Stretching zero-point energy of HSO

Consider the 2 bonds of HSO, leaving out all other motion: 1 is O–S (1.505 Å, a = 2.19 Å⁻¹); 2 is S–H (1.375 Å, a = 1.83 Å⁻¹). With Δrᵢ a bond's extension and aᵢ its Morse parameter, let xᵢ = aᵢΔrᵢ ∈ ℝ, pᵢ = −i∂/∂xᵢ and yᵢ = 1 − exp(−xᵢ). Wilson's kinetic matrix and B3LYP/def2-TZVPP force constants, rounded and without couplings under 0.4%, give symmetric matrices g and f. In cm⁻¹, H = p·gp + y·fy, with

p·gp = 7.58p₁² + 57.8p₂² − 1.1p₁p₂,
y·fy = 37100y₁² + 25100y₂² + 4400y₁y₂.

Bound its lowest eigenvalue E. All claims are about this model, not about experiment.

Bounds, including any figure marked "at least" or "at most", are rounded outwards (lower ones down, upper ones up); within lower bounds, ε and d·η/2 are rounded up, and the bonds' energies down, while the full N is shrunk slightly. The percentages below come from the printed numbers.

Uncoupled, each bond would be a Morse oscillator with energy √(gᵢᵢfᵢᵢ) − gᵢᵢ/4, in all 528.405 + 1190.033 = 1718.438. Since |2gᵢⱼpᵢpⱼ| ≤ ε(gᵢᵢpᵢ² + gⱼⱼpⱼ²) for ε = |gᵢⱼ|/√(gᵢᵢgⱼⱼ), and likewise for f, paying for the cross terms leaves the shares (0.973, 0.973) of the gᵢᵢ and (0.927, 0.927) of the fᵢᵢ. So E ≥ 501.79 + 1129.86 = 1631.65, and with one quantum in bond 1 the next level is at least 2624.17.

Completing a square with any vector field F(x) gives p·gp ≥ div F − F·g⁻¹F. Take F = N(y − η) for a matrix N with diagonal d, so that div F = Σdᵢ(1 − yᵢ), and put η = f⁻¹d/2. What remains is a quadratic form, and

E ≥ tr N − d·η/2 whenever f − Nᵀg⁻¹N ⪰ 0.

For N = diag(511.3, 1184.7) that matrix has the pivots 2590, 0.480, and E ≥ 1696 − 15.11. The choice N = √(gf) makes the matrix vanish. Its trace is half the sum of the harmonic frequencies 1057.8, 2408.2, which before their rounding is at least 1732.9998. It has d = (529.06, 1203.94) and η = (0.00574, 0.0235), whose unrounded values give d·η/2 ≤ 15.6521. A rounded version that passes the test exactly is N = [529.06, 1.66; 61.6, 1203.93], which gives 1717.338.

From above, take the product of exp(−bᵢ(1 − mᵢ)xᵢ + bᵢyᵢ), with b = (69.96, 20.84) and means ⟨y⟩ = m = (0.00575, 0.0235). Its energy is 851.75 (kinetic) + 851.68 (variances) + 15.68 (m·fm). Ritz's method multiplies it by polynomials in y. Each distance below is to the best opposite bound, 1717.355883 or 1717.355899, relative to the anharmonic correction 15.6521.

method | bound | distance | time
N diagonal | ≥ 1680.89 | 233% | 20 ms
N full (4 entries) | ≥ 1717.3477 | 0.052% | 1 ms
degree 0 (1 function) | ≤ 1719.2 | 12% | 10 ms
degree 2 (6 functions) | ≤ 1717.385 | 0.19% | 10 ms
degree 4 (15 functions) | ≤ 1717.35604 | 0.0010% | 10 ms
degree 6 (28 functions) | ≤ 1717.355899 | 0.00010% | 20 ms

Temple's inequality, with the variance 0.01421 at degree 6 and the next level's bound 2624.17, gives E ≥ 1717.355883. That beats the full N. So 1717.355883 ≤ E ≤ 1717.355899 for HSO, and the uncoupled value is too high by at least 1.0.

Relative to the diagonal, bonds 1 and 2 are coupled by −0.026 in g and 0.072 in f, and their y's have correlation −0.045 in the Ritz state. Ignoring it costs at most 37 from below (N diagonal) and at most 1.9 from above (a product).

For other masses, recalculate the full N, and the Ritz value at degree 6 with b and m adapted to the new g. A deuteron on bond 2 makes g₂₂ = 29.81 and 1384.5278 ≤ E ≤ 1384.5357.

Gaps and ratios use the printed bounds unless stated. Intermediate decimals and uncertified values are each rounded from full precision. The final lower bound is from Temple's inequality. The rounded N that is printed proves less.